Cutting a 16-site piece of the square lattice into fragments: lower bounds in the Hubbard model

The sites, with one orbital each, lie on a square grid:

 1   2
 3   4   5   6   7   8
     9  10  11  12  13
        14  15
            16

The 21 nearest-neighbour bonds are 1–2, 3–4–5–6–7–8, 9–10–11–12–13, 14–15–16, 1–3, 2–4, 4–9, 5–10, 6–11, 7–12, 8–13, 10–14 and 11–15. The Hamiltonian is H = −t Σ hᵢⱼ + U Σ nᵢ↑nᵢ↓, where hᵢⱼ = Σσ (c†ᵢσ cⱼσ + h.c.) hops along a bond. Here t = 1 and U = 6, so energies are in units of t.

We bound E₀, the lowest energy of this finite lattice model with 16 electrons, using interacting pieces of at most six sites.

Bounds are rounded outwards (lower ones down, upper ones up, after a tiny safety margin that can shift even round values), unless marked “about”. Gaps and percentages come from the printed numbers.

From above, the best determinant found, with Sᶻ = 1, gives −6.471 and a matrix-product state of bond dimension 200 gives E₀ ≤ −7.646, with a hopping energy of −13.4. For a lower bound, put xᵢ = nᵢ − 1 and qᵢ = xᵢ²/2. Since Σxᵢ = 0, the on-site terms equal 6Σqᵢ. If H is cut into pieces, E₀ is at least the sum of their lowest eigenvalues, each taken over all electron numbers N and spins S (Anderson's bound).

Start with the bonds. Each term is shared equally among those of the 21 pieces that contain it. Like pieces share a row.

piece | how many | N, S | energy ≥
−h₁₂ + 3(q₁ + q₂) | 3 | 2, 0 | −1.0001
−h₂₄ + 3q₂ + (3/2)q₄ | 5 | 2, 0 | −1.1697
−h₄₅ + (3/2)q₄ + 2q₅ | 5 | 2, 0 | −1.3081
−h₅₆ + 2(q₅ + q₆) | 3 | 2, 0 | −1.2361
−h₇₈ + 2q₇ + 3q₈ | 3 | 2, 0 | −1.1085
−h₁₀,₁₁ + (3/2)(q₁₀ + q₁₁) | 1 | 2, 0 | −1.3861
−h₁₅,₁₆ + 2q₁₅ + 6q₁₆ | 1 | 2, 0 | −0.8285

So E₀ ≥ −3×1.0001 − 5×1.1697 − 5×1.3081 − 3×1.2361 − 3×1.1085 − 1.3861 − 0.8285 = −24.6377. The pieces' ground states disagree: ⟨q₁₅⟩ is 0.073 in {15, 16} but 0.150 in {11, 15} (the symmetry-averaged trial state has 0.072). Moving a little of a term to the piece where it contributes the higher energy raises the sum.

The next table tunes the shares, then adds a free-electron piece that spans the whole graph (its minimum is −Σ|one-electron levels|), and then lets overlapping pieces trade terms Sᵢ·Sⱼ, xᵢxⱼ and longer hops that cancel in the sum. A piece that lies inside a larger one is dropped. A linking piece is a bond that those rings miss, with its neighbours if that makes at most six.

pieces | how many | sites in each | equal | tuned | free piece | trades | gap/hopping energy | seconds
bonds | 21 | 2 | −24.64 | −24.38 | −16.76 | −16.76 | 68% | 2.0
stars (a site and its neighbours) | 15 | 3–5 | −13.28 | −10.50 | −10.50 | −10.26 | 20% | 4.5
connected triples | 40 | 3 | −15.94 | −14.07 | −13.19 | −13.16 | 41% | 11
squares with linking pieces | 7 | 4 | −11.87 | −11.09 | −11.09 | −10.99 | 25% | 1.2
connected sets of four | 74 | 4 | −15.28 | −10.32 | −10.32 | −9.76 | 16% | 97
fused squares (joined in pairs where they share a bond) with linking pieces | 6 | 4–6 | −10.68 | −9.36 | −9.36 | −9.26 | 12% | 17

For the fused squares with linking pieces, the three steps remove 44%, 0% and 3% of the equal shares' gap. Without the free piece, the tuned bonds do worse than simply dropping U, which gives about −20.70.

Here is a whole certificate on the fused squares with linking pieces, with the shares from the column “tuned” rounded. A piece's slack is its mean in the trial state less its bound.

piece | copies | N, S | energy ≥ | slack
−(h₁₂ + h₁₃ + h₂₄ + h₃₄) + 6(q₁ + q₂ + q₃) + 2.3q₄ | 1 | 4, 0 | −1.857 | 0.310
−(h₄₅ + h₄₉ + h₉,₁₀) − 0.5h₅₆ − 0.8h₅,₁₀ − 0.2h₁₀,₁₁ + 3.7q₄ + 5.7q₅ − 0.1(q₆ + q₁₁) + 6q₉ + 2.7q₁₀ | 1 | 6, 0 | −2.082 | 0.508
−0.5h₅₆ − 0.6h₆₇ − 0.7h₆,₁₁ − 0.2(h₇,₁₂ + h₁₀,₁₁) − 0.4h₁₁,₁₂ + 0.3q₅ + 6.3q₆ + q₇ − 0.1q₁₀ + 3.5q₁₁ + 0.8q₁₂ | 1 | 5, 1/2 or 7, 1/2 | −1.057 | 0.294
−0.2(h₅,₁₀ + h₆,₁₁) − 0.6(h₁₀,₁₁ + h₁₄,₁₅) − h₁₀,₁₄ − 0.4h₁₁,₁₅ + 3.4q₁₀ + 2.4q₁₁ + 6q₁₄ + 0.7q₁₅ | 1 | 6, 0 | −1.376 | 0.405
−0.4h₆₇ − 0.1h₆,₁₁ − (h₇₈ + h₈,₁₃ + h₁₂,₁₃) − 0.8h₇,₁₂ − 0.6h₁₁,₁₂ − 0.2q₆ + 5q₇ + 6(q₈ + q₁₃) + 0.2q₁₁ + 5.2q₁₂ | 1 | 6, 0 | −2.080 | 0.139
−0.6h₁₁,₁₅ − 0.4h₁₄,₁₅ − h₁₅,₁₆ + 5.3q₁₅ + 6q₁₆ | 1 | tie, 3 to 5 electrons | −0.965 | 0.114

So E₀ ≥ −1.857 − 2.082 − 1.057 − 1.376 − 2.080 − 0.965 = −9.417. The slacks add up to 1.770, which is this certificate's gap up to rounding, and 29% of that lies in the piece on {4, 5, 6, 9, 10, 11}. The best entry in the table of all the cuts gives −9.26 ≤ E₀ ≤ −7.646.